Four protons in the 0g9/2 shell with a quadrupole force: bounds on the lowest I = 4 level

Four protons occupy one j = 9/2 orbit, a finite basis of 10 states. In MeV,
H = −n₀ − 0.65 n₂ − 0.02 n₄ + 0.48 n₆ + 0.18 n₈,
where n_J counts the pairs of angular momentum J = 0, 2, …, 8. The pair energies are those of a pure quadrupole–quadrupole attraction, rounded. Bound E, the lowest of the three levels with total spin I = 4.

Bounds are rounded outwards (lower ones down, upper ones up), and the certificate's collected terms down. Gaps and percentages come from the printed numbers.

⟨H⟩ depends only on the mean n_J ≥ 0, so minimizing it under any conditions that every state obeys bounds E from below. There are 4·3/2 = 6 pairs, so E ≥ 6·(−1) = −6. Written as a sum over pairs, I² fixes X = 6 n₂ + 20 n₄ + 42 n₆ + 72 n₈ at I(I + 1) + 4·2·j(j + 1) = 20 + 198 = 218. These sum rules give −2.43, at n₀ = 107/36 and n₈ = 109/36.

The square of the rank-k multipole operator (k = 2, …, 9) can't be negative. Recoupled into pairs, it is G_k = 4 + 2 Σ R_k(J) n_J ≥ 0, with R_k(J) = −10{9/2 9/2 J; 9/2 9/2 k} (a 6j symbol). With v particles unpaired (the seniority), the quasi-spin Casimir gives n₀ = (4 − v)(8 − v)/20. The levels divide into 1 with v = 2 and 2 with v = 4, so n₀ ≤ 3/5.

Of these 9 inequalities the minimum violates five. Each step imposes the violated one that raises the bound most. Only the closest runners-up are named, and bounds come from the unrounded minima.
1. G₃ = 4 − (858 n₀ + 299 n₂ − 347 n₄ − 160 n₆ + 420 n₈)/429 is −4.91 there. Imposing G₃ ≥ 0 gives E ≥ −1.34, at n₂ ≈ 2.76, n₄ = 19/31 and n₈ ≈ 2.63. In its place, G₉ (which was −1.9) would give −1.77, n₀ ≤ 3/5 would give −1.78 and G₅ (which was −3.4) would give −2.08.
Now all 9 hold. For a certificate, subtract the conditions with rounded multipliers, collect terms, and give all 6 pairs the lowest coefficient:
H ≥ H − 0.29 G₃ − 0.0138 (X − 218)
≥ 1.848 − 0.420 n₀ − 0.531 n₂ − 0.531 n₄ − 0.208 n₆ − 0.530 n₈
≥ 1.848 − 6·0.531 ≥ −1.34.
Leaving out one group at a time, the linear program falls to −1.78 without the odd-rank G_k, and can spare seniority or the even-rank G_k.

Trial states in this sector bound E from above. The one of seniority 2, with n_J ≈ 0.60, 0.68, 1.04, 2.40, 1.28, gives E ≤ 0.33. The best I = 4 vector in 13 determinants (6 ms), with n_J ≈ 0, 2.06, 1.00, 0.87, 2.07, gives E ≤ −0.57. (A state of greatest G₂ does as well, to two decimals.) The best vector's excess of 0.77 MeV over −1.34 comes from the certificate's terms (multiplier times value in the unrounded state), led by 0.29·1.67 for G₃ (63%) and 0.323·0.867 for n₆ (36%). The other 1% is rounding and smaller terms.

For O of the form a†a†a† (T1) or a†a†a (T2), the three-body terms of O†O + OO† ≥ 0 cancel, which leaves 22 matrix conditions on the n_J, of size ≤ 5. Step 1 violates nine, above all T2 at rank 3/2. That one implies −70 n₀ + 3 n₂ + 122 n₄ + 205 n₆ − 99 n₈ ≥ 0, where step 1 has −177, and this cut alone gives −0.94. With all 22, a minimum (uncertified) has n_J ≈ 0.60, 1.39, 1.18, 0.59, 2.24.
conditions | E ≥ | gap | time
sum rules | −2.43 | 152% | <1 ms
linear program | −1.34 | 63% | 1 ms
+ T1 | −1.12 | 45% | 20 ms
+ T2 | −0.85 | 23% | 40 ms
Gaps to the upper bound are shares of the 1.22 MeV of binding below 0.65, the mean energy of all states. So −0.85 ≤ E ≤ −0.57 MeV, with the lower bound from the T2 row, whose own certificate isn't printed.

Nearby spins have these numbers of levels, two lower bounds and upper bound.
I | levels | linear program | + T1, T2 | E ≤
0 | 2 | −1.61 | −1.18 | −1.17
2 | 2 | −1.53 | −1.02 | −0.86
3 | 1 | −1.45 | −0.86 | 1.12
4 | 3 | −1.34 | −0.85 | −0.57
5 | 1 | −1.20 | −0.67 | 0.49
6 | 3 | −1.03 | −0.49 | −0.23
7 | 1 | −0.84 | −0.25 | 0.29
8 | 2 | −0.62 | 0.00 | 0.18
The ground state lies at or below −1.17. Run on all 11 possible spins, listed or not, the linear program leaves I ≤ 5 for it, the least bound among the rest being −1.03 at I = 6. Adding T1 and T2 proves that I = 0, the least bound among the rest being −1.02 at I = 2.